Cutting 1,4-naphthoquinodimethane into fragments: lower bounds in the Hubbard model

The molecule is C₁₂H₁₀, with the SMILES C=C1C=CC(=C)C2=CC=CC=C12. Its 12 carbons, numbered in that order, have one π orbital each, and the 13 bonds are 1–2–3–4–5–6, 7–8–9–10–11–12, 2–12, 5–7 and 7–12. The Hamiltonian is H = −t Σ hᵢⱼ + U Σ nᵢ↑nᵢ↓, where hᵢⱼ = Σσ (c†ᵢσ cⱼσ + h.c.) hops along a bond. Here t = 1 and U = 4, so energies are in units of t.

We bound E₀, the lowest energy of this finite lattice model with 12 π electrons, using interacting pieces of at most six atoms.

Bounds are rounded outwards (lower ones down, upper ones up), unless marked “about”. Gaps and percentages come from the printed numbers.

From above, the best determinant found, which breaks spin symmetry with |n↑ − n↓| up to 0.88, gives −5.999 and a Lanczos vector of spin 0 over 853,776 determinants gives E₀ ≤ −7.356, with a hopping energy of −12.5. For a lower bound, put xᵢ = nᵢ − 1 and qᵢ = xᵢ²/2. Since Σxᵢ = 0, the on-site terms equal 4Σqᵢ. If H is cut into pieces, E₀ is at least the sum of their lowest eigenvalues, each taken over all electron numbers N and spins S (Anderson's bound).

Start with the stars (an atom and its neighbours). A piece that lies inside a larger one is dropped. Each term is shared equally among those of the 10 pieces that contain it. Like pieces share a row.

piece | how many | N, S | energy ≥
−h₁₂ − (1/2)(h₂₃ + h₂,₁₂) + 4q₁ + (4/3)(q₂ + q₃) + q₁₂ | 2 | 4, 1 | −1.426
−(1/2)(h₂₃ + h₃₄) + (4/3)(q₂ + q₃ + q₄) | 4 | 3, 1/2 | −0.794
−(1/2)(h₂,₁₂ + h₇,₁₂ + h₁₁,₁₂) + (4/3)(q₂ + q₁₁) + q₇ + q₁₂ | 2 | 4, 1 | −1.116
−(1/2)(h₇₈ + h₈₉) + q₇ + (4/3)(q₈ + q₉) | 2 | 3, 1/2 | −0.825

So E₀ ≥ −2×1.426 − 4×0.794 − 2×1.116 − 2×0.825 = −9.910. The pieces' ground states disagree: ⟨h₂₃⟩ is 0.76 in {1, 2, 3, 12} but 1.22 in {2, 3, 4} (the symmetry-averaged trial state has 0.74), and ⟨q₇⟩ is 0.056 in {4, 5, 6, 7} but 0.179 in {5, 7, 8, 12} (the trial state has 0.130). Moving a little of a term to the piece where it contributes the higher energy raises the sum.

The next table tunes the shares, then adds a free-electron piece that spans the whole graph (its minimum is −Σ|one-electron levels|), and then lets overlapping pieces trade terms Sᵢ·Sⱼ, xᵢxⱼ and longer hops that cancel in the sum. A linking piece is a bond that those rings miss, with its neighbours if that makes at most six.

pieces | how many | atoms in each | equal | tuned | free piece | trades | gap/hopping energy | seconds
bonds | 13 | 2 | −16.75 | −16.64 | −12.84 | −12.84 | 44% | 0.9
stars | 10 | 3–4 | −9.91 | −8.61 | −8.61 | −8.60 | 10% | 1.2
connected triples | 18 | 3 | −11.08 | −10.07 | −9.89 | −9.84 | 20% | 2.1
hexagons with linking pieces | 4 | 4–6 | −9.15 | −8.45 | −8.45 | −8.35 | 8.0% | 4.8
connected sets of four | 28 | 4 | −11.02 | −8.43 | −8.43 | −8.20 | 6.8% | 11
bonds with all their neighbours | 11 | 4–6 | −9.73 | −8.19 | −8.19 | −7.98 | 5.0% | 16

For the bonds with all their neighbours, the three steps remove 65%, 0% and 9% of the equal shares' gap. The connected sets of four end above the hexagons with linking pieces, although the latter have up to six atoms. Without the free piece, the tuned bonds do worse than simply dropping U, which gives about −15.80.

Here is a whole certificate on the bonds with all their neighbours, with the shares from the column “tuned” rounded. One piece is left with no terms. Copies are images under the symmetry (1↔6, 2↔5, 3↔4, 7↔12, 8↔11, 9↔10). A piece's slack is its mean in the symmetry-averaged trial state less its bound.

piece | copies | N, S | energy ≥ | slack
−0.8h₁₂ − 0.9h₂₃ − 0.4h₂,₁₂ − 0.5h₃₄ + 3.3(q₁ + q₂) + 3.6q₃ + 0.4q₄ − 0.1q₁₂ | 2 | 4, 0 or 6, 0 | −1.562 | 0.100
−0.2(h₁₂ + h₂,₁₂) − 0.1(h₂₃ + h₇,₁₂ + h₁₁,₁₂) + 0.7(q₁ + q₂) + 0.8q₁₂ | 2 | tie, 5 to 7 electrons | −0.440 | 0.039
−0.2(h₂,₁₂ + h₅₇ + h₇₈ + h₁₁,₁₂) − 0.4h₇,₁₂ + 1.5(q₇ + q₁₂) + 0.2(q₈ + q₁₁) | 1 | 6, 0 | −0.750 | 0.135
−0.2(h₂,₁₂ + h₇,₁₂) − 0.3h₁₀,₁₁ − 0.5h₁₁,₁₂ + 0.1q₇ + 0.3q₁₀ + 1.8q₁₁ + 1.9q₁₂ | 2 | 5, 1/2 | −0.771 | 0.119
−0.2h₇₈ − 0.6h₈₉ − 0.4h₉,₁₀ − 0.2q₇ + 1.9q₈ + 2.5q₉ + 0.5q₁₀ | 2 | 4, 0 | −0.830 | 0.095
−0.1(h₈₉ + h₁₀,₁₁) − 0.2h₉,₁₀ + 0.1(q₈ + q₁₁) + 0.7(q₉ + q₁₀) | 1 | 4, 0 | −0.273 | 0.031

So E₀ ≥ −2×1.562 − 2×0.440 − 0.750 − 2×0.771 − 2×0.830 − 0.273 = −8.229. The slacks of all copies add up to 0.872, which is this certificate's gap up to rounding, and 27% of that lies in the piece on {2, 7, 10, 11, 12} and its image. The best entry in the table of all the cuts gives −7.98 ≤ E₀ ≤ −7.356.